Covering a molecule with small reduced density matrices: one C–H σ bond and two C–N π bonds of acrylonitrile with its C2–C3 bond stretched to 1.65 Å

Acrylonitrile (C₃H₃N, SMILES C=CC#N, with its heavy atoms numbered from the left), with its C2–C3 bond stretched from 1.41 to 1.65 Å. It lies in the xy plane. Bond lengths in Å: C3–N 1.15; C2–H7 1.08. We keep 6 electrons in 6 localized RHF/6-31G orbitals, and freeze the other 22. Filled in the mean field: 1 = σ(C2–H7), 2 = π(C3–N), 3 = πz(C3–N). Empty: 4 = π*(C3–N), 5 = πz*(C3–N), 6 = σ*(C2–H7).

H = Σ h_pq E_pq + ½ Σ (pq|rs)(E_pq E_rs − δ_qr E_ps), where E_pq = a_p†a_q + b_p†b_q, and a and b annihilate up and down electrons. Our bounds are for this finite model, defined by these rounded integrals, with h_pq = h_qp, (pq|rs) = (qp|rs) = (rs|pq) and all others zero. Repulsion integrals under 2 were replaced by their mean field. All energies are in millihartree.
h11 = −2249, h22 = −2345, h33 = −2339, h44 = −1991, h55 = −1981, h66 = −1318, h12 = 24, h14 = 17, h16 = −101, h24 = 13, h26 = −16, h35 = 18, h46 = 40
(11|11) = 697, (11|22) = 203, (11|33) = 201, (11|44) = 219, (11|55) = 220, (11|66) = 648, (22|22) = 520, (22|33) = 478, (22|44) = 529, (22|55) = 487, (22|66) = 199, (33|33) = 519, (33|44) = 489, (33|55) = 524, (33|66) = 197, (44|44) = 562, (44|55) = 514, (44|66) = 215, (55|55) = 554, (55|66) = 216, (66|66) = 653
(14|14) = 3, (16|16) = 159, (23|23) = 21, (24|24) = 160, (25|25) = 16, (34|34) = 16, (35|35) = 158, (45|45) = 22, (46|46) = 2
(11|12) = 7, (11|14) = 31, (11|16) = 12, (11|24) = 43, (11|26) = −12, (11|35) = 41, (11|46) = 12, (22|12) = −3, (22|14) = −15, (22|16) = 22, (22|24) = −36, (22|26) = 13, (22|35) = −32, (22|46) = −2, (33|12) = −3, (33|14) = −13, (33|16) = 23, (33|24) = −33, (33|26) = 11, (33|35) = −38, (33|46) = −2, (44|12) = −4, (44|14) = −16, (44|16) = 27, (44|24) = −22, (44|26) = 12, (44|35) = −21, (55|12) = −4, (55|14) = −13, (55|16) = 29, (55|24) = −19, (55|26) = 11, (55|35) = −19, (66|12) = 7, (66|14) = 28, (66|16) = −14, (66|24) = 42, (66|26) = −13, (66|35) = 39, (66|46) = 11
(12|16) = −5, (12|24) = −7, (12|35) = −6, (14|16) = 3, (16|24) = 9, (16|26) = 4, (16|35) = 9, (16|46) = 11, (23|25) = −2, (23|34) = −2, (23|45) = 19, (24|26) = −4, (24|35) = 128, (24|46) = 6, (25|34) = 16, (26|35) = −4, (35|46) = 5

We want to raise a lower bound on the energy E of the lowest singlet by treating small clusters of orbitals exactly. Which clusters should they be, and how much does it matter that they agree where they overlap? The variational 2-RDM (two-electron reduced density matrix) lower bound, or bootstrap, is a semidefinite program. Its unknowns are the one- and two-body moments (expectation values), and it minimizes ⟨H⟩ under conditions that the true state meets. The moments that it finds, the minimizer, need not be those of any state. They can be taken real, and averaged over spin rotations and the changes of orbitals' signs that leave H unchanged. We start with the sum rules ⟨N⟩ = 6, ⟨E_pq N⟩ = 6⟨E_pq⟩ and ⟨S²⟩ = 0, and with ⟨O†O⟩ ≥ 0 for every O that removes two electrons (the P condition), adds two (Q) or moves one (G). At each step we try several further conditions, and keep the cheapest that gains at least two thirds as much as the best.

For orbital 1, say, n1 = E11, m1 = 2 − n1, S1 is its spin, and z1, s1 and d1 project on zero, single and double occupation. A configuration lists the number of electrons in each orbital. The upper bound comes from a trial state, here the lowest singlet eigenvector, at −8740.572. Its main configurations, with their weights rounded down, are 222000 92.9%, 211110 2.3%, 202200 1.8%, 220020 1.7%, 022002 0.72%, 200220 0.18%. Numbers are computed in floating point unless they are called proved. Proved bounds are rounded outwards. Unproved energies and gains can be off by 1 in their last digit, as we round them so that they add up. Working uses the printed numbers, an expectation value given without working uses the unrounded moments, and a 0 may be a small number rounded.

Step 1. P, Q and G give −8743.341, which leaves a gap of 2.769. We show a few of the moments, rounded, in units of 10⁻⁴. We mostly pick ones that differ a lot from the trial state's, or that a test below depends on.
moment | meaning | trial state | minimizer
z3 | πz(C3–N) empty | 198 | 214
m3n5 | holes in πz(C3–N) times electrons in πz*(C3–N) | 1014 | 1112
m3n6 | holes in πz(C3–N) times electrons in σ*(C2–H7) | 12 | 66
S2·S5 | spin correlation of π(C3–N) and πz*(C3–N) | 51 | 66
S3·S4 | spin correlation of πz(C3–N) and π*(C3–N) | 51 | 67
S4·S5 | spin correlation of π*(C3–N) and πz*(C3–N) | −78 | −100
E42E53 | electrons from π(C3–N) to π*(C3–N) and from πz(C3–N) to πz*(C3–N) | −2906 | −3141
Against the trial state, the minimizer changes the terms of H that move no electrons by +5.36. Among the others, it saves most on moving two electrons from π(C3–N) and πz(C3–N) to π*(C3–N) and πz*(C3–N) (−6.03), then a pair from π(C3–N) to π*(C3–N) (−2.22), then a pair from πz(C3–N) to πz*(C3–N) (−2.13).

Erdahl's T1 condition is ⟨O†O + OO†⟩ ≥ 0 for any sum O of products of three annihilators. The three-body terms cancel. T2 is like T1, but for products of a creator followed by two annihilators. The negative eigenvalues of the whole T1 matrix, over spin orbitals, add up to −382 in those units, with most weight on products of the orbitals 345 (10%), 235 (10%), 234 (9%) and 245 (8%). Those of T2 add up to −1886, led by 2†35 (5%), 3†24 (4%), 5†24 (4%) and 4†35 (4%).

To find the numbered tests, we scan thousands of simple inequalities at the minimizer, and pick a few that it breaks, favouring short ones with a large estimated gain.

(1) W = 3 S3·S5 − 5 S3·S4 vanishes unless πz(C3–N) has an unpaired electron. If only orbital 5 has one too, W ≥ −9/4, and if only 4 has, W ≥ −5/4. If both have, W is −½ in the quartet and −3 or 4 in the doublets. So W ≥ −3 s3.
⟨3 s3 + 3 S3·S5 − 5 S3·S4⟩ = 3(258) + 3(−162) − 5(67) = −47, which is impossible. The trial state gives 1.7.

(2) This tests the amplitude for moving two electrons from πz(C3–N) and π*(C3–N) to π(C3–N) and πz*(C3–N) with the T2 operators u = E25a3, v = E45a5 and w = E54a5, writing (u,v) for ⟨u†v + vu†⟩.
(u,u) = ⟨m3 − ½ m2m3 + ½ m2n5 − ½ m3n5 − 2 S2·S5⟩ = 686 − ½(329) + ½(323) − ½(1112) − 2(66) = −5, which is already impossible
(v,v) = ⟨½ n4 + d5 − ½ n4n5⟩ = ½(712) + 213 − ½(321) = 408.5
(w,w) = ⟨n5 − d5 − 2 S4·S5⟩ = 686 − 213 − 2(−100) = 673
(u,v) = ⟨−½ E23E54 − ½ E53E24⟩ = −½(−734) − ½(887) = −76.5
(u,w) = ⟨−½ E32E54⟩ = −½(−93) = 46.5
(v,w) = ⟨½ E54²⟩ = ½(94) = 47
For O = 9u + 2v − w, (O,O) = 81(−5) + 4(408.5) + 673 + 36(−76.5) − 18(46.5) − 4(47) = −1877, which is impossible. The trial state gives 845.

We can ask that a few orbitals have a positive reduced density matrix, with only the electron numbers and spins that the other orbitals can complete. Its higher moments are new unknowns, shared with any other condition on those orbitals.
A condition's cost is its number of Lagrange multipliers: one for an equation or inequality, and r(r + 1)/2 for each spin block with r rows, which makes 2034 for P, Q and G. Its least eigenvalue is that of its matrix at the current minimizer, in the moments' units, with a row for each distinct product of operators. Its gain is the rise in the bound when we add it and solve again. A density matrix has a row for each allowed state. Higher moments are chosen to make the least eigenvalue as large as possible, even where kept conditions share them.
We rank the small sets of orbitals by an estimate of their gain, and try the leading ones and a few others. Once we have kept two sets of four orbitals, we rank only sets of three, and try a set of four only if a test points to it or it was a runner-up in the last step.
condition | cost | least eigenvalue | gain
density matrix of {1,3,5} | 105 | −0.70 | 0.002
density matrix of {2,3,5} | 105 | −0.82 | 0.197
density matrix of {2,4,5} | 105 | −0.77 | 0.108
density matrix of {3,4,5} | 105 | −0.87 | 0.192
density matrix of {1,3,4,5} | 860 | −0.38 | 0.214
density matrix of {2,3,4,5} | 860 | −0.76 | 2.001
We keep the density matrix of {2,3,4,5}, and the gap falls to 0.768.

T2′ extends T2 by letting each of its two squares add its own single annihilators, on any of the same orbitals, to O. Braces limit O to some orbitals. Doublet or quartet limits O to that spin. An independent density matrix keeps its higher moments to itself, which matters only if it has two or more orbitals in common with another. Three-positivity is ⟨O†O⟩ ≥ 0 for every O with terms of degree one and three, with the three-body moments as new unknowns.
How much of that density matrix was needed? Each of these follows from it, and is tried in its place.
condition | cost | least eigenvalue | gain | part of its gain
T1 on {2,3,4,5} | 220 | −17 | 0.699 | 35%
quartet T2 on {2,3,4,5} | 300 | −17 | 0.700 | 35%
density matrices of {2,3,4}, {2,3,5}, {2,4,5} and {3,4,5} | 420 | −0.87 | 0.401 | 20%
independent density matrices of {2,3,4}, {2,3,5}, {2,4,5} and {3,4,5} | 420 | – | 0.377 | 19%
T2′ on {2,3,4,5} | 2928 | −39 | 1.654 | 83%
T1 on {2,3,4,5} plus T2′ on {2,3,4,5} | 3148 | – | 1.654 | 83%
three-positivity on {2,3,4,5} | 5732 | −30 | 1.999 | over 99%

Step 2.
moment | meaning | trial state | minimizer
m1n5 | holes in σ(C2–H7) times electrons in πz*(C3–N) | 11 | 166
n4n6 | electrons in π*(C3–N) times electrons in σ*(C2–H7) | 12 | 92
n5n6 | electrons in πz*(C3–N) times electrons in σ*(C2–H7) | 12 | 166
S1·S2 | spin correlation of σ(C2–H7) and π(C3–N) | 0 | 5
E42E53 | electrons from π(C3–N) to π*(C3–N) and from πz(C3–N) to πz*(C3–N) | −2906 | −2944
With K = n4 + n5 + n6 electrons excited, ⟨K(K − 1)⟩/⟨K⟩ would be 1 for double excitations alone. It is 1.13 in the trial state and 1.44 in the minimizer, whose excitations come in larger bunches.

(3) This tests the amplitude for moving two electrons from π(C3–N) and π*(C3–N) to σ(C2–H7) and σ*(C2–H7) with the T2′ operators u = a1E12, v = E41a6 and w = m1a2.
(u,u) = ⟨m1 − z1 − 2 S1·S2⟩ = 160 − 79 − 2(5) = 71
(v,v) = ⟨n6 + ½ m1n4 − ½ m1n6 − ½ n4n6 − 2 S1·S4⟩ = 163 + ½(93) − ½(317) − ½(92) − 2(−3) = 11
(w,w) = ⟨m1 + 2 z1⟩ = 160 + 2(79) = 318
(u,v) = ⟨−½ E12E64⟩ = −½(−14) = 7
(u,w) = ⟨½ m1 + z1⟩ = ½(160) + 79 = 159
(v,w) = ⟨½ E62E14⟩ = ½(−14) = −7
For O = 2u − v − w, (O,O) = 4(71) + 11 + 318 − 4(7) − 4(159) + 2(−7) = −65, which is impossible. The trial state gives 10.8.

condition | cost | least eigenvalue | gain if independent | gain
density matrix of {1,2,6} | 105 | −1.4 | – | 0.112
density matrix of {1,3,4} | 105 | −1.6 | 0.002 | 0.003
density matrix of {1,4,6} | 105 | −0.94 | – | 0.052
density matrix of {2,4,6} | 105 | −1.1 | 0.043 | 0.115
density matrix of {1,2,4,6} | 860 | −0.84 | 0.288 | 0.309
density matrix of {2,4,5,6} | 860 | −0.69 | 0.147 | 0.225
We keep the density matrix of {1,2,4,6}, and the gap falls to 0.459.

Step 3.
moment | meaning | trial state | minimizer
m1m3 | holes in σ(C2–H7) times holes in πz(C3–N) | 11 | 205
m1n5 | holes in σ(C2–H7) times electrons in πz*(C3–N) | 11 | 205
S1·S3 | spin correlation of σ(C2–H7) and πz(C3–N) | 0 | −16
E42E53 | electrons from π(C3–N) to π*(C3–N) and from πz(C3–N) to πz*(C3–N) | −2906 | −2923
E61E42 | electrons from σ(C2–H7) to σ*(C2–H7) and from π(C3–N) to π*(C3–N) | −132 | −226
⟨K(K − 1)⟩/⟨K⟩ is 1.39, against 1.13 in the trial state.

The negative eigenvalues of T1 add up to −753, led by 136 (13%), 156 (11%), 245 (10%) and 234 (8%). Those of T2 add up to −3141, led by 5†36 (6%), 3†15 (5%), 5†35 (4%) and 5†16 (4%).

(4) An odd number of electrons in πz(C3–N) leaves a net spin. With Y = m3 − 1 and T = 2 S1 + S3, Y + 2Tz is odd, so its square is at least 1, and averaging over rotations gives 3Y² + 4T² ≥ 3.
⟨Y²⟩ = ⟨1 − m3 + 2 z3⟩ = 10000 − 635 + 2(199) = 9763
⟨T²⟩ = ⟨3 s1 + ¾ s3 + 4 S1·S3⟩ = 3(3) + ¾(237) + 4(−16) ≈ 123
⟨3Y² + 4T² − 3⟩ = 3(9763) + 4(123) − 30000 = −219, which is impossible. The trial state gives 22.6.

condition | cost | least eigenvalue | gain if independent | gain
density matrix of {1,3} | 15 | −2.2 | – | 0.001
density matrix of {1,3,6} | 105 | −3.1 | 0.015 | 0.016
density matrix of {1,5,6} | 105 | −3.2 | 0.015 | 0.016
density matrix of {2,5,6} | 105 | −0.49 | 0.001 | 0.003
density matrix of {4,5,6} | 105 | −1.1 | 0.011 | 0.037
We keep the density matrix of {4,5,6}, and the gap falls to 0.422.

In one more step we solve with 6 conditions, but the one that we would keep narrows the gap by only 5%. We stop without it.

These three additions cost 1825. Leaving out each addition in turn would lose 2.300, 0.295 and 0.037. For comparison, P, Q and G would leave 2.293 with the density matrices of all triples at a cost of 2100, or 1.974 with all of T1 at a cost of 2695, or 0.807 with all of T2′ at a cost of 30201.

For the conditions that we kept, the Lagrange multipliers write H as a constant plus terms with nonnegative expectation values (a sum-of-squares certificate, too long to print). Rounding them and the trial state, checking in exact arithmetic and rounding the result outwards proves −8740.995 ≤ E ≤ −8740.571.
Evaluating the certificate in the trial state shows where the remaining gap is, rounded so as to add up: 0.001 in Q, 0.269 in G, 0.109 in the density matrix of {2,3,4,5}, 0.018 in the density matrix of {1,2,4,6} and 0.025 in the density matrix of {4,5,6}. The other condition has under 0.001.